Completing the square for HeH₇⁸⁺ as a centred heptagon

Nucleus 1 (charge 2) is at (0,0,0); nuclei 2–8 (charge 1) are at height z = 0, 1.5 from the z axis, at azimuths 0°, 360/7°, …, 2160/7°. They are held fixed. An electron in ℝ³, at distances r₁, …, r₈ from them, has H = −½Δ − 2/r₁ − 1/r₂ − … − 1/r₈ in atomic units. We bound its ground energy E from below by an inequality that holds point by point.

Bounds are rounded outwards (lower ones down, upper ones up). Gaps, and the percentages of them closed, come from the printed numbers.

For any real vector field F, ‖∇ψ + Fψ‖² ≥ 0 shows that E is at least the infimum of W = V + ½div F − ½|F|², V being H's potential. With unit vectors uᵢ pointing away from the nuclei, div uᵢ = 2/rᵢ. So F = 2u₁ + u₂ + u₃ + u₄ + u₅ + u₆ + u₇ + u₈ cancels V exactly, but reaches |F| = 9 far away and proves only E ≥ −40.5.

The point group D₇h makes the sites within {2–8} equivalent. The distances are
site | to 1 | to 2 | to 3 | to 4 | to 5 | to 6 | to 7 | to 8
1 | 0 | 1.5 | 1.5 | 1.5 | 1.5 | 1.5 | 1.5 | 1.5
2 | 1.5 | 0 | 1.30 | 2.35 | 2.92 | 2.92 | 2.35 | 1.30

Keep those cusps but let F = Σ fᵢuᵢ weaken with tᵢ = rᵢ/(rᵢ + 1.5). Then V + ½div F = Σ [(fᵢ − Zᵢ)/rᵢ + ½uᵢ·∇fᵢ], Zᵢ being the charges. Tuning the coefficients, and then searching among round ones nearby, gives
f₁ = 2 − 1.2t₁ + 4t₁² + 2.6t₁(t₂+t₃+t₄+t₅+t₆+t₇+t₈),
f₂ = 1 − 3t₂ − 6.9t₂² + 1.5t₂t₁ + 1.9t₂(t₃+t₈) + 2.4t₂(t₄+t₇) − 2t₂(t₅+t₆),
and the others by symmetry. Far away every t is 1, so Σ fᵢ = 23 + 7×(−2.8) = 3.4 and W = −5.78. At some nearer points, in floating point, with W from the two rounded columns before it:
point | all tᵢ | all fᵢ | V + ½div F | ½F² | W
midway 2–3 | 0.47 0.30 0.30 0.54 0.63 0.66 0.63 0.54 | 6.78 0.24 0.24 −1.34 −1.41 −0.98 −1.41 −1.34 | −5.099 | 1.547 | −6.646
midway 1–2 | 0.33 0.33 0.44 0.55 0.59 0.59 0.55 0.44 | 5.08 0.04 −0.62 −1.23 −1.14 −1.14 −1.23 −0.62 | −5.326 | 1.250 | −6.576
midway 2–4 | 0.38 0.44 0.27 0.44 0.56 0.61 0.61 0.56 | 5.63 −0.62 0.35 −0.62 −1.36 −1.11 −1.11 −1.36 | −5.433 | 0.934 | −6.367
midway 2–5 | 0.18 0.49 0.45 0.45 0.49 0.54 0.55 0.54 | 3.57 −0.94 −0.66 −0.66 −0.94 −1.12 −1.15 −1.12 | −4.932 | 1.784 | −6.716
1.5 beyond 2, seen from the centroid | 0.67 0.50 0.61 0.71 0.75 0.75 0.71 0.61 | 11.01 −0.35 −1.19 −1.80 −1.56 −1.56 −1.80 −1.19 | −2.532 | 2.386 | −4.918
At a nucleus W stays finite, but can depend on the direction of approach: −6.79 at 1 and −5.63 ± 0.84 at 2. The lowest value that a search finds is −6.824, at the distances 0.69, 2.1, 1.9, 1.5, 1.2, 1.2, 1.5, 1.9 from the nuclei. Points prove nothing between them, so interval arithmetic covers space, up to symmetry, with about 200000 boxes, and proves W ≥ −6.83 in all of them and beyond. Hence E ≥ −6.83.

W is concave in the coefficients, so tuning them is a convex problem. The proved floors below come from unrounded coefficients, tuned with a penalty on their size and a margin far away to spare boxes; the last column is the optimum without those, on sample points and uncertified. If ten million boxes give no proof, the penalty is raised, and the table counts only the last try. Gaps are measured from the top of −6.6813 ≤ E ≤ −6.6750, which 20 Sturmian shells give in 1.3 s.
terms in fᵢ | coefficients | E ≥ | gap/(−E) | boxes | time | optimum
tᵢ | 2 | −8.33 | 25% | 1000 | 0.3 s | −8.26
up to tᵢ² | 4 | −8.01 | 20% | 2000 | 0.2 s | −7.98
up to tᵢ⁴ | 8 | −6.93 | 3.8% | 1000000 | 2.3 s | −6.89
up to tᵢ², tᵢtⱼ | 9 | −6.747 | 1.1% | 7000000 | 52 s | −6.744
up to tᵢ³, tᵢtⱼ | 11 | −6.724 | 0.73% | 5000000 | 32 s | −6.715
up to tᵢ⁴, tᵢtⱼ, tᵢ²tⱼ, tᵢtⱼ² | 23 | −6.7 | 0.37% | 2000000 | 13 s | −6.681

From the optimum −7.98, two more powers of tᵢ close 84% of the gap, and the products tᵢtⱼ instead close 95%. Leaving out one product and its symmetric partners lowers the optimum −6.744 to −6.828 for t₁t₂ (1.5 apart) and −6.764 for t₂t₄ (2.35 apart), but widens the fourth row's optimal gap by under a fifth for t₂t₃ (1.30 apart) or t₂t₅ (2.92 apart).